A particle in a hexomino

A · · ·
B · · ·
C D E F

A to F are unit squares. Bound the lowest eigenvalue λ of the continuum −∇² in the lettered region, with ψ = 0 on its walls. Is the five-point finite-difference eigenvalue a bound here?

Bounds are rounded outwards (lower ones down, upper ones up). Gaps and percentages come from the printed bounds.

Enlarging the region lowers λ, so the enclosing 4×3 box gives λ ≥ π²(1/16 + 1/9) ≥ 1.713. Rounding it into a disc of the same area 6 also lowers it (Faber–Krahn), so λ ≥ 2.4048²π/6 ≥ 3.028. Along a wall-to-wall chord of length ℓ, the kinetic energy is at least π²/ℓ² per unit probability. Summed over the axis-parallel chords through a point, 1/ℓ² is 1/16 + 1/9 = 25/144 in C; 1/16 + 1 = 17/16 in D, E and F; 1/9 + 1 = 10/9 in A and B. So λ ≥ 25π²/144 ≥ 1.713.

The inscribed 4×1 rectangle CDEF gives λ ≤ 17π²/16 ≤ 10.49. A better trial state mixes the normalized ground states of two rectangles, each extended by zero: u₁ on CDEF (4×1, level 10.49) and u₂ on ABC (1×3, level 10.97). Where they overlap, (∫uᵢuⱼ, ∫∇uᵢ·∇uⱼ) is (0.0859, 0.148) for u₁u₂. These are rounded to the safe side, and ψ = 10u₁ + 7u₂ has ∫ψ² ≥ 161.026 and ∫|∇ψ|² ≤ 1607.25, so λ ≤ 9.982.

Hersch's method gives each shared edge its own number p, and adds p∫ψ² over that edge to the energy on one side and −p∫ψ² on the other, which changes nothing in total. Each square then separates into intervals with these Robin coefficients at their ends (∞ at walls), and λ is at least the lowest square's level. The table gives each interval's two coefficients and its ground state, with rounded constants and coordinates measured within the square, and adds up the exact levels, each rounded down.

square | x ends: ground state | y ends: ground state | level ≥
A | (∞, ∞): sin(πx) | (−1.4, ∞): sinh(1.14(1−y)) | 9.86 − 1.31 = 8.55
B | (∞, ∞): sin(πx) | (−1.1, 1.4): sinh(1.07(1−y) + 1.0) | 9.86 − 1.14 = 8.72
C | (∞, 1.1): sin(2.06x) | (∞, 1.1): sin(2.06y) | 4.24 + 4.24 = 8.48
D | (−1.1, 1.1): exp(−1.1x) | (∞, ∞): sin(πy) | −1.21 + 9.86 = 8.65
E | (−1.1, 1.4): sinh(1.07(1−x) + 1.0) | (∞, ∞): sin(πy) | −1.14 + 9.86 = 8.72
F | (−1.4, ∞): sinh(1.14(1−x)) | (∞, ∞): sin(πy) | −1.31 + 9.86 = 8.55

Hence λ ≥ 8.48, set by C. Subdividing tightens this. Each row below uses the optimal p on its grid for the lower bound, and Rayleigh–Ritz with piecewise biquadratic functions for the upper one. Graded parts grow as 1:3:5:… from both ends.

parts per side | numbers p | functions | lower | upper | gap/upper | time
1 | 5 | 11 | 8.60 | 9.45 | 9.0% | 6 ms
2 equal | 34 | 69 | 8.78 | 9.31 | 5.7% | 10 ms
4 equal | 164 | 329 | 8.99 | 9.24 | 2.7% | 20 ms
8 equal | 712 | 1425 | 9.11 | 9.22 | 1.2% | 60 ms
8 graded | 712 | 1425 | 9.156 | 9.208 | 0.56% | 60 ms
16 graded | 2960 | 5921 | 9.191 | 9.206 | 0.16% | 0.3 s

The certificate's 8.48 closes 88% of the gap between Faber–Krahn's 3.028 and the upper bound 9.206.

On a box, the five-point Laplacian always underestimates λ. On this region it gives, in floating point:

spacing | inner points | eigenvalue | verdict
1/2 | 11 | 8.273 | too low
1/3 | 34 | 8.917 | too low
1/4 | 69 | 9.102 | too low
1/6 | 175 | 9.202 | inside the enclosure
1/8 | 329 | 9.224 | too high
1/12 | 781 | 9.229 | too high
1/16 | 1425 | 9.227 | too high
1/24 | 3289 | 9.221 | too high

It errs on both sides, so it is no bound of either kind.